Twelve impenetrable particles of unequal masses

Point particles of masses 2, 2, 2, 3, 2, 3, 2, 2, 2, 3, 3 and 3 keep that order in a hard box of length 1. H = −Σ(1/mᵢ)∂ᵢ², and ψ vanishes at every contact, so this is a billiard in a 12-simplex. Bound its ground energy E, in units of π².

Bounds are rounded outwards (lower ones down, upper ones up). Percentages come from the printed bounds.

Equal masses m are free fermions with E = 650/m, and adding mass lowers E, so 650/3 ≤ E ≤ 325.

Let s₀, …, s₁₂ be the gaps. Their product φ is positive, and its local energy Hφ/φ, whose minimum is a lower bound (Barta), is 1/(s₀s₁) + 1/(s₁s₂) + 1/(s₂s₃) + 2/(3s₃s₄) + 1/(s₄s₅) + 2/(3s₅s₆) + 1/(s₆s₇) + 1/(s₇s₈) + 1/(s₈s₉) + 2/(3s₉s₁₀) + 2/(3s₁₀s₁₁) + 2/(3s₁₁s₁₂). Apply AM–GM with the weights (8, 5, 7, 5, 7, 5, 6, 6, 6, 5, 5, 7)/72. The resulting monomial is least at s = (8, 13, 12, 12, 12, 12, 11, 12, 12, 11, 10, 12, 7)/144, so π²E ≥ 8×72³/(7⁷·8⁸·10¹⁵·11²²·12¹⁰²·13¹³·14¹⁴·15²⁰·16⁸·21⁷)^(1/72), or E ≥ 169.7.

Dropping the kinetic energy of every (k + 1)-th particle turns it into a wall that may stand anywhere. A block between walls costs e/length², and by Hölder the blocks together cost at least (Σ∛e)³. Unequal blocks are triangles and tetrahedra, certified by finite elements. Their e and all cube roots are rounded down.

k | frozen particles | blocks' masses and e | cost
1 | 1, 3, 5, 7, 9, 11 | (2) 1/2; (3) 1/3; (3) 1/3; (2) 1/2; (3) 1/3; (3) 1/3 | (0.793 + 0.693 + 0.693 + 0.793 + 0.693 + 0.693)³ ≥ 82.76
1 | 2, 4, 6, 8, 10, 12 | (2) 1/2; (2) 1/2; (2) 1/2; (2) 1/2; (2) 1/2; (3) 1/3 | (0.793 + 0.793 + 0.793 + 0.793 + 0.793 + 0.693)³ ≥ 101.0
2 | 1, 4, 7, 10 | (2, 2) 5/2; (2, 3) 2.062; (2, 2) 5/2; (3, 3) 5/3 | (1.357 + 1.272 + 1.357 + 1.185)³ ≥ 138.2
2 | 2, 5, 8, 11 | (2) 1/2; (2, 3) 2.062; (3, 2) 2.062; (2, 3) 2.062; (3) 1/3 | (0.793 + 1.272 + 1.272 + 1.272 + 0.693)³ ≥ 149.0
2 | 3, 6, 9, 12 | (2, 2) 5/2; (3, 2) 2.062; (2, 2) 5/2; (3, 3) 5/3 | (1.357 + 1.272 + 1.357 + 1.185)³ ≥ 138.2
3 | 1, 5, 9 | (2, 2, 3) 6.125; (3, 2, 2) 6.125; (3, 3, 3) 14/3 | (1.829 + 1.829 + 1.671)³ ≥ 151.3
3 | 2, 6, 10 | (2) 1/2; (2, 3, 2) 6.265; (2, 2, 2) 7; (3, 3) 5/3 | (0.793 + 1.843 + 1.912 + 1.185)³ ≥ 188.4
3 | 3, 7, 11 | (2, 2) 5/2; (3, 2, 3) 5.325; (2, 2, 3) 6.125; (3) 1/3 | (1.357 + 1.746 + 1.829 + 0.693)³ ≥ 177.9
3 | 4, 8, 12 | (2, 2, 2) 7; (2, 3, 2) 6.265; (2, 3, 3) 5.427 | (1.912 + 1.843 + 1.757)³ ≥ 167.4

Each particle moves in k of its k + 1 rows, so E ≥ 82.76 + 101.0 ≥ 183.7, E ≥ (138.2 + 149.0 + 138.2)/2 ≥ 212.7 and E ≥ (151.3 + 188.4 + 177.9 + 167.4)/3 ≥ 228.3. From above, try Πsᵃ, with a power a for each gap.

gap | adjacent Σ1/m | a | Σ(1/m)/(2a − 1) | mean s
s₀ | 1/2 | 5/4 | 1/3 | 3.5/49.5 = 0.071
s₁ | 1/2 + 1/2 = 1 | 3/2 | 1/2 | 4/49.5 = 0.081
s₂ | 1/2 + 1/2 = 1 | 3/2 | 1/2 | 4/49.5 = 0.081
s₃ | 1/2 + 1/3 = 5/6 | 3/2 | 5/12 | 4/49.5 = 0.081
s₄ | 1/3 + 1/2 = 5/6 | 3/2 | 5/12 | 4/49.5 = 0.081
s₅ | 1/2 + 1/3 = 5/6 | 3/2 | 5/12 | 4/49.5 = 0.081
s₆ | 1/3 + 1/2 = 5/6 | 3/2 | 5/12 | 4/49.5 = 0.081
s₇ | 1/2 + 1/2 = 1 | 3/2 | 1/2 | 4/49.5 = 0.081
s₈ | 1/2 + 1/2 = 1 | 3/2 | 1/2 | 4/49.5 = 0.081
s₉ | 1/2 + 1/3 = 5/6 | 3/2 | 5/12 | 4/49.5 = 0.081
s₁₀ | 1/3 + 1/3 = 2/3 | 5/4 | 4/9 | 3.5/49.5 = 0.071
s₁₁ | 1/3 + 1/3 = 2/3 | 5/4 | 4/9 | 3.5/49.5 = 0.071
s₁₂ | 1/3 | 1 | 1/3 | 3/49.5 = 0.061

With Σ(2a + 1) = 49.5 and the fourth column's sum, Dirichlet's integral gives π²E ≤ 48.5×47.5×(203/36)/4. A polynomial factor improves on it:

degree | terms | E ≤ | excess over 228.3 | time
0 | 1 | 329.1 | 44% | 9 ms
1 | 13 | 327.7 | 44% | 10 ms
2 | 91 | 302.8 | 33% | 30 ms
3 | 455 | 297.3 | 30% | 0.7 s

So 228.3 ≤ E ≤ 297.3, where the lower bound is that of k = 3. The last trial state has the mean gaps (0.066, 0.083, 0.083, 0.079, 0.079, 0.079, 0.079, 0.084, 0.084, 0.079, 0.073, 0.073, 0.059).